Bosons with frustrated hopping on the stacked triangular lattice at filling 2/3

Each site of the infinite stacked triangular lattice (triangular layers directly above one another) holds any number of bosons, n = b†b. A site has 6 in-plane bonds and 2 interlayer bonds.
H = Σ_in-plane K_ij + ¼ Σ_interlayer K_ij + Σ u_i, with K_ij = b_i†b_j + h.c. and u = 2n(n − 1).
Bound e, the lowest energy per site at mean density ⟨n⟩ = 2/3.

Bounds and percentage ranges are rounded outwards (lower ends down, upper ends up). Gaps and other percentages come from the printed numbers.

Anderson's bound writes H as a sum of overlapping cluster Hamiltonians h, each at least its lowest level. A chemical potential handles the density: replacing u by v = u + 4.65n shifts e by 3.1. Each h conserves N = Σ n, so small N can be diagonalized (levels at or near the minimum are rounded down, to certified floors). For the tail of large N, h is bounded by a sum of one-site floors, since ±K_ij ≤ n_i + n_j.
An in-plane bond has h = K₁₂ + (2/13)(v₁ + v₂). On |0, 2⟩, |1, 1⟩, |2, 0⟩ it is [133/65, √2, 0; √2, 93/65, √2; 0, √2, 133/65]. For N = 0…2 the lowest levels are 0, −0.2847, −0.2851. For whole n the floor is (4/13)n² − (77/130)n ≥ 0.3n − 38/65 on each end, so h ≥ 0.3N − 76/65, which is at least −0.2693 from N = 3 on.
An interlayer bond has 1/4 times the h of an in-plane bond.
So e ≥ −3.1 + 3 × (−0.2851) − 0.0713 ≥ −4.027.

Trial states bound e from above. The best Gutzwiller product of one-site states that was found has probabilities P(0), P(1), … ≈ 0.434, 0.472, 0.089, 0.005, <0.001, … with |⟨b⟩| = 0.78; its phases are optimized over a 3-site cell. From its unrounded amplitudes, on-site energy 0.425 and hopping −1.9876 give e ≤ −1.562. Products of clusters of 2 and 1 sites, holding 1/9 of the in-plane bonds, give −1.565. Those of 3 sites, holding 1/3 of the in-plane bonds, give −1.570.

In the table, a cluster's bonds first have equal weights within a class, each with its share of its ends. Then each u, n and bond gets its own weight. The chemical potential is optimized for every entry. Sectors up to the listed N (lower for a row's smaller clusters) are certified one by one. Gaps from the reweighted bounds to −1.570 are relative to T = 1.98, the size of the hopping energy in the cluster product.
clusters | sites | N ≤ | states in the largest sector | e ≥ (equal) | e ≥ (reweighted) | gap | seconds
bonds | 2, 2 | 24 | 25 | −4.026 | −4.026 | 124% | 0.3
pairs of adjacent bonds of one class | 3, 3 | 5 | 21 | −3.949 | −3.946 | 120% | 0.2
triangles + interlayer bonds | 3, 2 | 10 | 66 | −2.078 | −1.995 | 21% | 0.3
two triangles on one bond + interlayer bonds | 4, 2 | 13 | 560 | −2.559 | −1.939 | 19% | 1

Once averaged over the lattice's symmetries, a state has the same ⟨n⟩, ⟨u⟩ and ⟨K⟩ throughout each class, and reweighting exploits that. The optimum of the equally weighted two triangles on one bond + interlayer bonds has these uncertified averages:
part | averages | its best share of the class's u or K
α: 2 sites of degree 2 | ⟨n⟩ = 0.80, ⟨u⟩ = 0.56 | 0.45
β: 2 sites of degree 3 | ⟨n⟩ = 0.46, ⟨u⟩ = 0.10 | 0.47
4 in-plane bonds α–β | ⟨K⟩ = −1.15 | 0.67
1 in-plane bond β–β | ⟨K⟩ = 0.80 | 0.33
γ: 2 sites of degree 1 | ⟨n⟩ = 1.50, ⟨u⟩ = 2.64 | 0.08
1 interlayer bond γ–γ | ⟨K⟩ = −2.95 | 1.00
After reweighting, ⟨u⟩ = 0.28 on sites, ⟨K⟩ = −0.63 on in-plane bonds and ⟨K⟩ = −1.33 on interlayer bonds. Leaving the weights of n, of u or of the bonds unoptimized gives −1.976, −1.944 or −2.348. With all weights free, also making equivalent sites agree on every P(n) up to n = 4 gives −1.934. Thus −1.934 ≤ e ≤ −1.570, and the Gutzwiller bound is too high by 0.40% to 19% of T.

With the hopping scaled by s, using reweighted two triangles on one bond + interlayer bonds:
s | e ≥ | Gutzwiller e ≤ | its largest |⟨b⟩|
1/4 | −0.370 | −0.242 | 0.62
1/2 | −0.858 | −0.621 | 0.73
3/4 | −1.389 | −1.075 | 0.76
5/4 | −2.498 | −2.066 | 0.79
3/2 | −3.062 | −2.579 | 0.80
2 | −4.202 | −3.623 | 0.80
As e is concave in s, the true hopping energy at s = 1 is at least (−4.202 + 1.57)/1 = −2.632 and at most (−1.57 + 0.37)/0.75 = −1.6.